Three to six bosons with a Coulomb-plus-linear potential in two dimensions: energy bounds

N bosons move in the two-dimensional continuum at zero total momentum, with H = Σpᵢ²/2m + Σv(rᵢⱼ) and
v(r) = r − 2/r.
Units are ħ = m = 1. Bound the ground-state energy E for N = 3 to 6.

Bounds are rounded outwards (lower ones down, upper ones up), with pair levels rounded down, and ⟨h⟩ and its terms up. Percentages come from the printed numbers, and those after ≤ are rounded up.

Pair bounds. E is at least the number of pairs times the lowest level of h = −a∇² + v. Dropping each pair's overall motion gives a = 1/(N − 1); the Hall–Post identity Σ(pᵢ − pⱼ)² = NΣpᵢ² − (Σpᵢ)² drops nothing and gives a = 2/N. From above, exp(−Σrᵢⱼ²/2Ns) gives each pair ⟨h⟩ = a/2s + √(π/2) √s − 2 √(π/2)/√s. Percentages are gaps to the best upper bound, relative to the last trial state's ⟨T⟩, which is in the table of moments.

N = 3. With a = 0.5, E ≥ 3 × (−7.76) = −23.28 (42%); with a ≈ 0.6667, E ≥ 3 × (−5.68) = −17.04 (6.9%, 0.02 s). At s = 0.0663, E ≤ 3 × (5.028 − 9.412) = −13.152; a function of Σrᵢⱼ² reaches −14.999.

N = 4. With a ≈ 0.3333, E ≥ 6 × (−11.84) = −71.04 (65%); with a = 0.5, E ≥ 6 × (−7.76) = −46.56 (11%, <0.01 s). At s = 0.0383, E ≤ 6 × (6.528 − 12.562) = −36.204; a function of Σrᵢⱼ² reaches −39.464.

N = 5. With a = 0.25, E ≥ 10 × (−15.88) = −158.80 (80%); with a = 0.4, E ≥ 10 × (−9.81) = −98.10 (13%, 0.02 s). At s = 0.0248, E ≤ 10 × (8.065 − 15.719) = −76.540; a function of Σrᵢⱼ² reaches −81.597.

N = 6. With a = 0.2, E ≥ 15 × (−20.0) = −300.0 (92%); with a ≈ 0.3333, E ≥ 15 × (−11.9) = −178.5 (15%, <0.01 s). At s = 0.0174, E ≤ 15 × (9.579 − 18.837) = −138.870; a function of Σrᵢⱼ² reaches −146.113.

Upper bounds from sums of K Gaussians exp(−Σcᵢⱼrᵢⱼ²), symmetrized as needed:
system | K | E ≤ | gap to the best lower bound | time
N = 3 | 1 | −13.15 | 22% | 0.02 s
N = 3 | 4 | −15.72 | 7.4% | 0.2 s
N = 3 | 12 | −15.82 | 6.9% | 0.3 s
N = 3 | 32 | −15.82 | 6.9% | 1.8 s
N = 4 | 1 | −36.21 | 23% | 0.01 s
N = 4 | 4 | −41.64 | 11% | 0.3 s
N = 4 | 10 | −41.77 | 11% | 1.1 s
N = 4 | 24 | −41.78 | 11% | 8.0 s
N = 5 | 1 | −76.55 | 24% | 0.03 s
N = 5 | 2 | −85.37 | 14% | 0.6 s
N = 5 | 6 | −86.19 | 13% | 4.7 s
N = 5 | 14 | −86.25 | 13% | 28 s
N = 6 | 1 | −138.8 | 25% | 0.1 s
N = 6 | 2 | −152.9 | 16% | 5.1 s
N = 6 | 4 | −153.8 | 16% | 26 s
N = 6 | 7 | −154.0 | 15% | 97 s
Temple's inequality is not used, as it needs ⟨H²⟩, which for this potential and these states diverges.

Uncertified moments, in h's lowest level / in the last trial state:
N | ⟨T⟩ | rms r | R: probability of r < R
3 | 18.95 / 17.75 | 0.3911 / 0.3821 | 0.086: 0.099 / 0.085; 0.27: 0.497 / 0.480; 0.75: 0.949 / 0.959
4 | 49.45 / 44.71 | 0.2985 / 0.2880 | 0.065: 0.098 / 0.078; 0.21: 0.510 / 0.484; 0.58: 0.951 / 0.966
5 | 102.0 / 90.18 | 0.2409 / 0.2306 | 0.053: 0.101 / 0.076; 0.17: 0.513 / 0.482; 0.46: 0.948 / 0.966
6 | 182.5 / 159.0 | 0.2017 / 0.1920 | 0.044: 0.100 / 0.072; 0.14: 0.505 / 0.469; 0.39: 0.950 / 0.971
Dividing ⟨h⟩'s excess by h's even-parity gap bounds the chance that a pair is outside that level: (−5.273 + 5.68)/6.76 ≤ 6.1% for N = 3, (−6.963 + 7.76)/8.28 ≤ 9.7% for N = 4, (−8.625 + 9.81)/9.89 ≤ 12% for N = 5 and (−10.26 + 11.9)/11.5 ≤ 15% for N = 6.

Results. For N = 3, −17.04 ≤ E ≤ −15.82. For N = 4, −46.56 ≤ E ≤ −41.78. For N = 5, −98.10 ≤ E ≤ −86.25. For N = 6, −178.5 ≤ E ≤ −154.0.